CO¹³⁺ at a bond length of 3, 5fπ state: a lower bound for an excited state, by cutting at its nodes

An electron moves around two fixed nuclei on the z axis: A, of charge 8, at z = −1.5, and B, of charge 6, at z = 1.5. Its distances are a from A and b from B. In atomic units, without the constant Coulomb energy between A and B,
  H = −∇²/2 + V, with V = −8/a − 6/b.
Use the prolate spheroidal coordinates λ = (a + b)/3 and μ = (a − b)/3, and let p = λ² − μ², so that λ ≥ 1, −1 ≤ μ ≤ 1 and V = 4μ/(3p) − 28λ/(3p). The eigenfunctions with angular momentum 1 about the axis can be taken to be (x + iy) times a function of λ times a function of μ. E is the energy of the one with one node in λ and two nodes in μ, named here by its united-atom limit. Numerically, E ≈ −3.77892 (computed). The task is to prove E ≥ −3.8 without a basis set.

With the factor x + iy taken out, 4.5p(H + 3.8) acts as the sum of
  L = −(λ² − 1)∂²/∂λ² − 4λ∂/∂λ + 17.1λ² − 42λ and
  M = −(1 − μ²)∂²/∂μ² + 4μ∂/∂μ + 6μ − 17.1μ².
Let F be L's eigenvalue with one node, and G be M's with two nodes. If −3.8 is replaced by a higher energy, F + G falls, because p > 0, and it vanishes at E. So the claim is that F + G ≥ 0. Numerically F ≈ −2.452 and G ≈ 2.666, so the two lower bounds can afford to lose 0.214 between them.

To bound an eigenvalue with n nodes, cut the range at any n points. Vanishing there is n conditions, so by the min–max principle the eigenvalue is at least the lowest of the pieces' own lowest eigenvalues, for functions that vanish at the cuts. Nothing is lost if the cuts are at the true nodes. By Barta's inequality, a piece's lowest eigenvalue is at least the infimum of w = Lφ/φ, or Mφ/φ, for any smooth φ that is positive inside it. Take φ to be exp(−S) times a factor that vanishes at the cuts, with separate coefficients in S on each piece. Each round works on one variable, and first tries moving its cuts, if any are free to move. If there are none, or that wins back too little of the loss, it adds a term instead. The terms to try are drawn at random from a short list, with some constants sized from the computed mean of λ on its outermost piece. They are judged by the total over the pieces, since moving the cuts can share out a gain. Optimized values are only computed. The losses come from the printed numbers, as does the final percentage, which is rounded up.

A hydrogen-like 5f orbital with this energy has its radial node at r ≈ 1.45. At that distance from the axis in the midplane, λ = √(1 + 4r²/9), so first cut at λ = 1.4.
On 1 ≤ λ ≤ 1.4, with φ = (1.4 − λ) exp(−αλ),
  w = −α²(λ² − 1) + (4α − 42)λ + 17.1λ² − 2α(λ² − 1)/(1.4 − λ) + 4λ/(1.4 − λ).
The best choice is α ≈ 2.80, for which inf w ≈ −4.16.
On λ ≥ 1.4, with φ = (λ − 1.4) exp(−αλ),
  w = −α²(λ² − 1) + (4α − 42)λ + 17.1λ² + 2α(λ² − 1)/(λ − 1.4) − 4λ/(λ − 1.4).
The best choice is α ≈ 3.27, for which inf w ≈ −2.20.

First cut μ at the nodes of the united atom's spherical harmonic, μ = −0.45 and 0.45. With only μ in S, some piece has no bound (computed), so include μ² too.
On −1 ≤ μ ≤ −0.45, with φ = (−0.45 − μ) exp(−αμ − βμ²),
  w = 2β(1 − μ²) + (6 − 4α)μ − (8β + 17.1)μ² − 2α(1 − μ²)/(−0.45 − μ) − 4μ/(−0.45 − μ) − 4βμ(1 − μ²)/(−0.45 − μ) − (1 − μ²)(α + 2βμ)².
The best choice is α ≈ 0.063 and β ≈ −1.18, for which inf w ≈ −6.6.
On −0.45 ≤ μ ≤ 0.45, with φ = (0.45 + μ)(0.45 − μ) exp(−αμ − βμ²),
  w = 2β(1 − μ²) + (6 − 4α)μ − (8β + 17.1)μ² − (10μ² − 2)/((0.45 + μ)(0.45 − μ)) − 4αμ(1 − μ²)/((0.45 + μ)(0.45 − μ)) − 8βμ²(1 − μ²)/((0.45 + μ)(0.45 − μ)) − (1 − μ²)(α + 2βμ)².
The best choice is α ≈ 0.226 and β ≈ −0.322, for which inf w ≈ 9.1.
On 0.45 ≤ μ ≤ 1, with φ = (μ − 0.45) exp(−αμ − βμ²),
  w = 2β(1 − μ²) + (6 − 4α)μ − (8β + 17.1)μ² + 2α(1 − μ²)/(μ − 0.45) + 4μ/(μ − 0.45) + 4βμ(1 − μ²)/(μ − 0.45) − (1 − μ²)(α + 2βμ)².
The best choice is α ≈ −0.542 and β ≈ −0.644, for which inf w ≈ 3.4.

Round 1. The bounds lose 1.7 on F and 9.3 on G, so work on G. The lowest piece is −1 ≤ μ ≤ −0.45. A piece's level rises as it shrinks, so adjust the cuts numerically, towards equal bounds. Rounded, the new cuts are at μ = −0.708 and 0.392, and inf w on the pieces is 2.525, 2.517 and 2.528.

Round 2. The bounds lose 1.7 on F and 0.15 on G, so work on F. The lowest piece is 1 ≤ λ ≤ 1.4. A piece's level rises as it shrinks, so adjust the cut numerically, towards equal bounds. Rounded, the new cut is at λ = 1.377, and inf w on the pieces is −3.04 and −3.01.

Round 3. The bounds lose 0.59 on F and 0.15 on G, so work on F. An attempt to move the cut gains little. The piece whose bound is furthest below its own computed level is λ ≥ 1.377, where the best S is about 3.3λ, for which w is 14.74, −1.82, −2.69, 8.75 and 81.83 at λ = 1.4, 1.6, 2.1, 3.2 and 5.5. Try another term in S:
  term | inf w on each piece
  ln(3 + λ) | −2.87, −2.56
  λ² | −2.87, −3.01
  λ³ | −2.89, −3.01
  1/(1 + λ) | −2.85, −2.14
On the unbounded piece, λ² or λ³ would send w to −∞, so neither is ever used there, and the last entry in such a row is just the old bound.
Keep 1/(1 + λ), which has the highest total, so that S = αλ + β/(1 + λ).

Round 4. The bounds lose 0.40 on F and 0.15 on G, so work on F. The lowest piece is 1 ≤ λ ≤ 1.377. A piece's level rises as it shrinks, so adjust the cut numerically, towards equal bounds. Rounded, the new cut is at λ = 1.3702, and inf w on the pieces is −2.492 and −2.496.

Round 5. The bounds lose 0.044 on F and 0.15 on G, so work on G. An attempt to move the cuts gains little. The piece whose bound is furthest below its own computed level is −0.708 ≤ μ ≤ 0.392, where the best S is about 0.7589μ − 0.99μ², for which w is 30.86, 2.54, 2.64, 3.02 and 3.04 at μ = −0.7, −0.4, −0.2, 0.1 and 0.3. Try another term in S:
  term | inf w on each piece
  μ⁶ | 2.525, 2.567, 2.542
  μ³ | 2.525, 2.770, 2.539
  ln(2 + μ) | 2.525, 2.767, 2.538
Keep μ³, which has the highest total, so that S = αμ + βμ² + γμ³.

Round 6. The bounds lose 0.044 on F and 0.14 on G, so work on G. The lowest piece is −1 ≤ μ ≤ −0.708. A piece's level rises as it shrinks, so adjust the cuts numerically, towards equal bounds. Rounded, the new cuts are at μ = −0.70975 and 0.40039, and inf w on the pieces is 2.656, 2.656 and 2.656.

The bounds are now about −2.496 and 2.656, whose sum is safely positive. So it is enough to prove F ≥ −2.6 and G ≥ 2.6. On each piece, try subsets of the terms, and keep the fewest that leave room for rounding. Round their coefficients one at a time, optimizing the rest again. With these rounded coefficients, each piece's inequality is one for a polynomial on an interval, and is proved by Bernstein subdivision:
  1 ≤ λ ≤ 1.3702: φ = (1.3702 − λ) exp(−S) with S = 3.65λ + 3/(1 + λ) gives w ≥ −2.6
  λ ≥ 1.3702: φ = (λ − 1.3702) exp(−S) with S = 3.75λ + 3.5/(1 + λ) gives w ≥ −2.6
  −1 ≤ μ ≤ −0.70975: φ = (−0.70975 − μ) exp(−S) with S = 2.53μ − 0.23μ² gives w ≥ 2.6
  −0.70975 ≤ μ ≤ 0.40039: φ = (0.70975 + μ)(0.40039 − μ) exp(−S) with S = 0.78μ − 1.05μ² − 0.2μ³ gives w ≥ 2.6
  0.40039 ≤ μ ≤ 1: φ = (μ − 0.40039) exp(−S) with S = −0.39μ − 0.7μ² gives w ≥ 2.6
Hence F + G ≥ 0, and E ≥ −3.8, which is within 0.56% of the computed E.